Two spin-½ fermions in a triple well, in one dimension

Two spin-½ fermions (ħ = m = 1) move in the continuum on the whole line, in the potential v(x) = −2/cosh²((x + 2)/0.75) − 2/cosh²(x/0.75) − 2.5/cosh²((x − 2)/0.75). They have the Rydberg-dressed repulsion w(r) = 1/[1 + r⁶]. E is the lowest singlet, and E′ the lowest triplet.

Bounds, including those on v and orbital energies, are rounded outwards (lower ones down, upper ones up). Gaps come from the printed numbers.

Cutting the line at ±7 with Neumann conditions can only lower E, and v ≥ −0.001 outside. With one or two particles out there, their repulsion dropped and the rest bounded as below, the energy is at least −1.590 − 0.001 = −1.591 or −2 × 0.001 = −0.002. So a lower bound for |x| < 7 holds on the whole line, up to −1.591.

Inside the cuts, orbitals 1 to 4 have energies of at least −1.590, −1.278, −0.856, −0.052. Dropping w gives E ≥ −2 × 1.590 = −3.180.

A preliminary trial state gives E ≤ −2.89. Bazley's inequality w ≥ P[P(w + c)⁻¹P]⁻¹P − c holds for any projection P and shift c > 0. If P keeps the orbital products with energy under the cutoff −2.89 + c, all others stay at or above −2.89, and a finite matrix gives the bound. For the orbitals (1,1) alone, ⟨w⟩ ≈ 0.517 would become 1/1.761 − 0.3 ≈ 0.268 at c = 0.3. The cutoff −2.59 keeps (1,1) and (1,2), where 1/(w + 0.3) ≈ [[1.761, −0.513], [−0.513, 2.116]]. From unrounded entries and orbital energies, H becomes [[−2.8685, 0.1482], [0.1482, −2.6591]], which gives −2.946. The best trial state's main configurations in the first eight orbitals have these uncertified weights.
orbitals | energy | in that matrix's lowest state | in the best trial state
(1,1) | −2 × 1.590 = −3.180 | 0.7884 | 0.6268
(1,2) | −1.590 − 1.278 = −2.868 | 0.2116 | 0.2603
(2,2) | −2 × 1.278 = −2.556 | left out | 0.0760
(1,3) | −1.590 − 0.856 = −2.446 | left out | 0.0213
(2,3) | −1.278 − 0.856 = −2.134 | left out | 0.0071
(3,3) | −2 × 0.856 = −1.712 | left out | 0.0046
(1,4) | −1.590 − 0.052 = −1.642 | left out | 0.0022
all others | – | under 0.0005 | 0.0017

Rayleigh–Ritz with walls at ±7 gives upper bounds, and gaps are relative to w's effect, 0.287.
c | cutoff | Neumann states | lower | upper | gap | time
0.3 | −2.59 | 2 | −2.95 | −2.77 | 63% | 20 ms
1.5 | −1.39 | 9 | −2.8964 | −2.8884 | 2.8% | 20 ms
3 | 0.11 | 28 | −2.8936 | −2.8916 | 0.70% | 30 ms
10 | 7.11 | 147 | −2.89296 | −2.89276 | 0.070% | 40 ms
30 | 27.11 | 476 | −2.8928860 | −2.8928797 | 0.0022% | 0.20 s
With fewer states, Neumann cuts at ±3 give −3.104 inside and −2.311 outside, and walls there give −2.696. Neumann cuts at ±5 give −2.894 inside and −1.594 outside, and walls there give −2.892. Altogether −2.8928860 ≤ E ≤ −2.8928797.

The same method encloses the other state.
state | bound without w (inside the cuts) | main orbitals and weight | lower | upper | minus E
lowest triplet | −2.868 | (1,2), 99% | −2.8286225 | −2.8286153 | [0.0642572, 0.0642707]

Other repulsions give:
w | E | E′ − E
0.1/[1 + r⁶] | [−3.13039, −3.13038] | [0.26762, 0.26764]
0.25/[1 + r⁶] | [−3.06595, −3.06594] | [0.20995, 0.20997]
0.5/[1 + r⁶] | [−2.98420, −2.98419] | [0.13841, 0.13844]
1.5/[1 + r⁶] | [−2.84880, −2.84878] | [0.03402, 0.03406]